CO₃²⁹⁺ as a puckered square: a two-sided bound from Temple's inequality, with the next level bounded by Sturmians

An electron moves around these fixed nuclei, with positions (x, y, z) in bohr:
  1: charge 6 at (0.213, 0, 0.069)
  2: charge 8 at (0.031, 0.182, −0.049)
  3: charge 8 at (0.031, −0.182, −0.049)
  4: charge 8 at (−0.151, 0, 0.069)
E is the ground-state energy. In atomic units, without the constant repulsion between the nuclei, H = −∇²/2 + V, where V is the sum over the nuclei of −(charge)/(distance from the nucleus). Write Δ for ∇².
A variational calculation with many Gaussians gives E ≈ −119.35 (computed). It guides the search, but the proof does not rely on it. The task is to bound E from both sides, without a basis set. Proved bounds are rounded outwards at each step, and the window comes from the printed bounds.

Let E₁ be the next level among states that are even in y, as the lowest one is. On these states (H − E)(H − E₁) ≥ 0, as no level lies between. For a trial state with mean ⟨H⟩ < E₁ and variance σ² = ⟨H²⟩ − ⟨H⟩², that gives
  ⟨H⟩ − σ²/(E₁ − ⟨H⟩) ≤ E ≤ ⟨H⟩ (Temple's inequality).
E₁ may be replaced by a proved lower bound that is still above ⟨H⟩, but not by a variational estimate, which is too high. So first bound E₁ from below.

Let T = (k² − ∇²)/2. By the Birman–Schwinger principle, H has as many levels below −k²/2 as −kT⁻¹V has eigenvalues above k. For one nucleus of charge Z, that operator's eigenvalues are Z/n, and its eigenfunctions are the Sturmians of shell n, which are hydrogen-like orbitals that all have the exponent k. Keep the shells n ≤ N on each nucleus, and raise its other eigenvalues to Z/(N + 1). In the inner product ⟨f|T|g⟩, that gives
  −kT⁻¹V ≤ C + F,
where the number C is the sum of Z/(N + 1) over the nuclei, and F is the sum of Z(1/n − 1/(N + 1)) times the projection on each shell that is kept. F has finite rank, so its eigenvalues are those of a small matrix of the Sturmians' overlaps. These are polynomials times exponentials, such as (1 + kR) exp(−kR) for two 1s Sturmians a distance R apart. If C plus F's second largest eigenvalue on these states is at most k, then E₁ ≥ −k²/2. Each step tries one more shell on each group of nuclei, up to N = 3, and keeps the best if it gains enough. Here are the smallest such k, rounded up, as shells are added, where N is listed for the groups of nuclei {1}, {2, 3} and {4}:
  N | size of the matrix | C | k | F's two largest eigenvalues | −k²/2, rounded down
  1, 1, 1 | 3 | 15.000 | 18.9 | 4.201, 3.852 | −179
  2, 1, 1 | 6 | 14.000 | 18 | 4.378, 3.959 | −162
  1, 2, 1 | 7 | 12.333 | 16.5 | 5.592, 4.082 | −137 (kept)
  1, 1, 2 | 6 | 13.667 | 17.8 | 5.387, 4.114 | −159
  2, 2, 1 | 10 | 11.333 | 15.5 | 5.946, 4.126 | −121 (kept)
  1, 3, 1 | 16 | 11.000 | 15.6 | 6.549, 4.591 | −122
  1, 2, 2 | 10 | 11.000 | 16.1 | 6.113, 5.072 | −130
  3, 2, 1 | 16 | 10.833 | 15.4 | 6.262, 4.509 | −119
  2, 3, 1 | 19 | 10.000 | 14.7 | 7.108, 4.683 | −109 (kept)
  2, 2, 2 | 13 | 10.000 | 15.1 | 6.592, 5.071 | −115
  3, 3, 1 | 25 | 9.500 | 14.6 | 7.503, 5.017 | −107
  2, 3, 2 | 22 | 8.667 | 14.3 | 7.919, 5.555 | −103 (kept)
  3, 3, 2 | 28 | 8.167 | 13.9 | 8.505, 5.697 | −97 (kept)
  2, 3, 3 | 28 | 8.000 | 14.1 | 8.588, 6.080 | −100
  3, 3, 3 | 34 | 7.500 | 13.8 | 9.141, 6.227 | −96 (kept)
At k = 13.8, the condition was verified in interval arithmetic, which proves E₁ ≥ −96.

Terms that are alike share a coefficient, and are written as sums:
  Σ is over all the nuclei
  Σ_A is over nucleus 1
  Σ_B is over nuclei 2 and 3
  Σ_C is over nucleus 4
  Σ_K is over the pairs (1, 2) and (1, 3), 0.28 apart
  Σ_L is over the pairs (2, 4) and (3, 4), 0.28 apart
  Σ_M is over the pair (1, 4), 0.36 apart
  Σ_N is over the pair (2, 3), 0.36 apart
  Σ_U is over the triples (1, 2, 4) and (1, 3, 4)
Inside a sum, a, b and d are the electron's distances from the first, second and third nucleus. So |∇a| = 1 and Δa = 2/a, and c = ∇a·∇b is the cosine of the angle between the directions to the two nuclei. Also r² = x² + y² + z².

Now take ψ = P, with P a combination of Slater-like functions, so that Hψ = VP − ΔP/2. The variance is the mean square of Hψ/ψ − ⟨H⟩, the deviation of the local energy. The tables of regions show where that is large, but do not steer the search. Each round scans a fixed list of functions, with exponents and constants sized from the variational calculation, skipping any that are nearly combinations of those in use. Of the candidates that do not raise ⟨H⟩ too far, it keeps the one that gives the least σ². The others shown are sampled afterwards, favouring a low σ² or ⟨H⟩ but leaving out near-ties with the one kept. These rounds are only computed, and the last state is then treated rigorously.

Using the computed E, draw an exponent at random near 0.9√(−2E), and round it. Start with equal orbitals on all the nuclei, P = Σ(exp(−14a)).
Then ⟨H⟩ ≈ −105.3 and σ² ≈ 5900. Temple's correction is about 5900/9.3 ≈ 630.

Round 1. The variance comes from these regions:
  region | probability | share of σ² | mean deviation there
  within 0.1 of nucleus 1 | 11% | 35% | 60
  within 0.1 of nucleus 2 or 3 | 23% | 34% | 32
  within 0.1 of nucleus 4 | 11% | 17% | 31
  in between | 54% | 14% | −33
  over 0.3 from every nucleus | 1% | under 0.5% | −21
Some of the candidates have these Laplacians:
  f = Σ_L(exp(−14a)/(0.2 + b)), Δf = Σ_L((−28/(a(0.2 + b)) + 196/(0.2 + b) − 2/(b(0.2 + b)²) + 28c/(0.2 + b)² + 2/(0.2 + b)³) exp(−14a)).
  f = Σ_K(ab exp(−10a − 10b)), Δf = Σ_K((2a/b + 2b/a − 20a(2 + c) − 20b(2 + c) + 2c + 200ab(1 + c)) exp(−10a − 10b)).
  f = Σ_N((a + b) exp(−7a − 7b)), Δf = Σ_N((2/a + 2/b − 56 − 14a/b − 14b/a + 98a + 98b − 28c + 98ac + 98bc) exp(−7a − 7b)).
  f = Σ_K(exp(−14a − 7b)), Δf = Σ_K((−28/a − 14/b + 245 + 196c) exp(−14a − 7b)).
  f = exp(−14√(0.1 + r²)), Δf = (196r²/(0.1 + r²) + 14r²/((0.1 + r²)√(0.1 + r²)) − 42/√(0.1 + r²)) exp(−14√(0.1 + r²)).
  f = Σ_N((a + b)² exp(−7a − 7b)), Δf = Σ_N((4(a + b)/a − 14(a + b)²/a + 4(a + b)/b − 14(a + b)²/b + 4(1 + c) − 56(1 + c)(a + b) + 98(1 + c)(a + b)²) exp(−7a − 7b)).
  f = Σ_A(exp(−14a)), Δf = Σ_A((196 − 28/a) exp(−14a)).
With the coefficients that minimize σ² for each of the 90 candidates, the results include:
  function | its coefficient | ⟨H⟩ | σ²
  Σ_L(exp(−14a)/(0.2 + b)) | 0.35 | −106.07 | 5530
  Σ_K(ab exp(−10a − 10b)) | 290 | −114.23 | 548
  Σ_N((a + b) exp(−7a − 7b)) | 54 | −116.60 | 182
  Σ_K(exp(−14a − 7b)) | −1.3 | −105.34 | 5650
  exp(−14√(0.1 + r²)) | 100 | −118.19 | 202
  Σ_N((a + b)² exp(−7a − 7b)) | 81 | −113.56 | 428
  Σ_A(exp(−14a)) | −0.64 | −106.58 | 5230
Keep Σ_N((a + b) exp(−7a − 7b)). Rounded, P = Σ(exp(−14a)) + 50 Σ_N((a + b) exp(−7a − 7b)).
Then ⟨H⟩ ≈ −116.7 and σ² ≈ 180. Temple's correction is about 180/21 ≈ 8.6.

Round 2. The variance comes from these regions:
  region | probability | share of σ² | mean deviation there
  within 0.1 of nucleus 1 | 4% | 21% | within ±0.5
  within 0.1 of nucleus 2 or 3 | 18% | 3% | −2
  within 0.1 of nucleus 4 | 4% | 19% | −28
  in between | 72% | 53% | 1
  over 0.3 from every nucleus | 2% | 4% | 17
Some of the candidates have these Laplacians:
  f = Σ_B(exp(−14a)/(0.5 + a)), Δf = Σ_B((−28/(a(0.5 + a)) + 196/(0.5 + a) − 2/(a(0.5 + a)²) + 28/(0.5 + a)² + 2/(0.5 + a)³) exp(−14a)).
  f = Σ_K((a² − b²) exp(−20a)), Δf = Σ_K((−120a + 40b²/a + 400a² − 400b² + 80bc) exp(−20a)).
  f = Σ_C(a² exp(−40a)), Δf = Σ_C((6 − 240a + 1600a²) exp(−40a)).
  f = Σ_M(ab exp(−10a − 10b)), Δf = Σ_M((2a/b + 2b/a − 20a(2 + c) − 20b(2 + c) + 2c + 200ab(1 + c)) exp(−10a − 10b)).
With the coefficients that minimize σ² for each of the 89 candidates, the results include:
  function | its coefficient | ⟨H⟩ | σ²
  Σ_B(exp(−14a)/(0.5 + a)) | 0.12 | −116.45 | 176
  Σ_K((a² − b²) exp(−20a)) | 2.1 | −116.85 | 144
  Σ_C(a² exp(−40a)) | 90 | −116.70 | 179
  Σ_M(ab exp(−10a − 10b)) | 400 | −117.83 | 129
Keep Σ_M(ab exp(−10a − 10b)). Rounded, P = Σ(exp(−14a)) + 30 Σ_N((a + b) exp(−7a − 7b)) + 400 Σ_M(ab exp(−10a − 10b)).
Then ⟨H⟩ ≈ −117.9 and σ² ≈ 130. Temple's correction is about 130/22 ≈ 5.9.

Round 3. The variance comes from these regions:
  region | probability | share of σ² | mean deviation there
  within 0.1 of nucleus 1 | 5% | 15% | 3
  within 0.1 of nucleus 2 or 3 | 16% | 12% | −2
  within 0.1 of nucleus 4 | 5% | 33% | −25
  in between | 72% | 37% | 2
  over 0.3 from every nucleus | 2% | 3% | 13
Some of the candidates have these Laplacians:
  f = Σ_L(exp(−2.8a − 11.2b)), Δf = Σ_L((−5.6/a − 22.4/b + 7.84(17 + 8c)) exp(−2.8a − 11.2b)).
  f = Σ_N(b exp(−14a) + a exp(−14b)), Δf = Σ_N((2/b − 28b/a + 196b − 28c) exp(−14a) + (2/a − 28a/b + 196a − 28c) exp(−14b)).
  f = Σ_A(a exp(−20a)), Δf = Σ_A((2/a − 80 + 400a) exp(−20a)).
  f = Σ_M(a exp(−14b)), Δf = Σ_M((2/a − 28a/b + 196a − 28c) exp(−14b)).
  f = z² exp(−14√(0.1 + r²))/(0.1 + r²), Δf = (2/(0.1 + r²) − 98z²/((0.1 + r²)√(0.1 + r²)) − 14z²/(0.1 + r²)² + 196r²z²/(0.1 + r²)² + 70r²z²/((0.1 + r²)²√(0.1 + r²)) + 8r²z²/(0.1 + r²)³) exp(−14√(0.1 + r²)).
With the coefficients that minimize σ² for each of the 88 candidates, the results include:
  function | its coefficient | ⟨H⟩ | σ²
  Σ_L(exp(−2.8a − 11.2b)) | 1.3 | −118.79 | 69.6
  Σ_N(b exp(−14a) + a exp(−14b)) | −0.44 | −117.99 | 124
  Σ_A(a exp(−20a)) | 2.6 | −117.71 | 121
  Σ_M(a exp(−14b)) | 1.2 | −118.23 | 113
  z² exp(−14√(0.1 + r²))/(0.1 + r²) | −97 | −118.16 | 90.4
  Σ_U(abd exp(−4.7a − 4.7b − 4.7d)) | −88 | −117.91 | 117
Keep Σ_L(exp(−2.8a − 11.2b)). Rounded, P = Σ(exp(−14a)) + 30 Σ_N((a + b) exp(−7a − 7b)) + 600 Σ_M(ab exp(−10a − 10b)) + 1.3 Σ_L(exp(−2.8a − 11.2b)).
Then ⟨H⟩ ≈ −118.8 and σ² ≈ 70. Temple's correction is about 70/23 ≈ 3.0.

Round 4. The variance comes from these regions:
  region | probability | share of σ² | mean deviation there
  within 0.1 of nucleus 1 | 4% | 15% | −4
  within 0.1 of nucleus 2 or 3 | 13% | 21% | −8
  within 0.1 of nucleus 4 | 9% | 12% | −3
  in between | 72% | 48% | 2
  over 0.3 from every nucleus | 2% | 4% | 11
Some of the candidates have these Laplacians:
  f = Σ_C(exp(−40a)), Δf = Σ_C((1600 − 80/a) exp(−40a)).
  f = Σ_N(ab exp(−7a − 7b)), Δf = Σ_N((2a/b + 2b/a − 14a(2 + c) − 14b(2 + c) + 2c + 98ab(1 + c)) exp(−7a − 7b)).
  f = Σ_B(a exp(−40a)), Δf = Σ_B((2/a − 160 + 1600a) exp(−40a)).
With the coefficients that minimize σ² for each of the 87 candidates, the results include:
  function | its coefficient | ⟨H⟩ | σ²
  z² exp(−14√(0.1 + r²))/(0.1 + r²) | −98 | −119.09 | 39.5
  Σ_C(exp(−40a)) | −0.11 | −118.82 | 64.1
  exp(−14√(0.1 + r²)) | no gain (meaning under about 1%)
  Σ_N(ab exp(−7a − 7b)) | −110 | −119.02 | 51.5
  Σ_B(a exp(−40a)) | 1.4 | −118.81 | 67.7
Keep z² exp(−14√(0.1 + r²))/(0.1 + r²). Rounded, P = Σ(exp(−14a)) + 33 Σ_N((a + b) exp(−7a − 7b)) + 600 Σ_M(ab exp(−10a − 10b)) + 1.2 Σ_L(exp(−2.8a − 11.2b)) − 100z² exp(−14√(0.1 + r²))/(0.1 + r²).
Then ⟨H⟩ ≈ −119.1 and σ² ≈ 41. Temple's correction is about 41/23 ≈ 1.8.

Round 5. The variance comes from these regions:
  region | probability | share of σ² | mean deviation there
  within 0.1 of nucleus 1 | 4% | 26% | −2
  within 0.1 of nucleus 2 or 3 | 14% | 22% | −6
  within 0.1 of nucleus 4 | 9% | 19% | −3
  in between | 72% | 30% | 1.5
  over 0.3 from every nucleus | 1% | 3% | 3
Some of the candidates have these Laplacians:
  f = exp(−20√(0.03 + r²)), Δf = (400r²/(0.03 + r²) + 20r²/((0.03 + r²)√(0.03 + r²)) − 60/√(0.03 + r²)) exp(−20√(0.03 + r²)).
  f = Σ_L(exp(−14a)/(0.5 + b)), Δf = Σ_L((−28/(a(0.5 + b)) + 196/(0.5 + b) − 2/(b(0.5 + b)²) + 28c/(0.5 + b)² + 2/(0.5 + b)³) exp(−14a)).
  f = Σ_M(a² exp(−14b)), Δf = Σ_M((6 − 28a²/b + 196a² − 56ac) exp(−14b)).
  f = Σ_L(exp(−14b)/(0.5 + a)), Δf = Σ_L((−28/(b(0.5 + a)) + 196/(0.5 + a) − 2/(a(0.5 + a)²) + 28c/(0.5 + a)² + 2/(0.5 + a)³) exp(−14b)).
  f = Σ_K(ab exp(−7a − 7b)), Δf = Σ_K((2a/b + 2b/a − 14a(2 + c) − 14b(2 + c) + 2c + 98ab(1 + c)) exp(−7a − 7b)).
With the coefficients that minimize σ² for each of the 86 candidates, the results include:
  function | its coefficient | ⟨H⟩ | σ²
  exp(−20√(0.03 + r²)) | no gain
  Σ_K(ab exp(−10a − 10b)) | −92 | −119.17 | 33.3
  Σ_L(exp(−14a)/(0.5 + b)) | 0.18 | −119.11 | 36.4
  Σ_M(a² exp(−14b)) | −3.1 | −119.13 | 30.3
  Σ_L(exp(−14b)/(0.5 + a)) | −0.38 | −119.13 | 32.2
  Σ_K(ab exp(−7a − 7b)) | −26 | −119.19 | 31.8
  Σ_M(a exp(−14b)) | −1.7 | −119.15 | 29.4
Keep Σ_M(a exp(−14b)). Rounded, P = Σ(exp(−14a)) + 30 Σ_N((a + b) exp(−7a − 7b)) + 500 Σ_M(ab exp(−10a − 10b)) + 1.9 Σ_L(exp(−2.8a − 11.2b)) − 90z² exp(−14√(0.1 + r²))/(0.1 + r²) − 1.7 Σ_M(a exp(−14b)).
Then ⟨H⟩ ≈ −119.2 and σ² ≈ 30. Temple's correction is about 30/23 ≈ 1.3.
One more round still finds a gain, but only five rounds were planned, so stop here.

For the last state kept, integration with interval arithmetic on boxes, with separate bounds at the nuclei and far away, gives −119.22 ≤ ⟨H⟩ ≤ −119.10 and σ² ≤ 30.7. Temple's correction is at most 30.7/23.1 ≤ 1.33, which proves −120.55 ≤ E ≤ −119.10, a window of 1.5.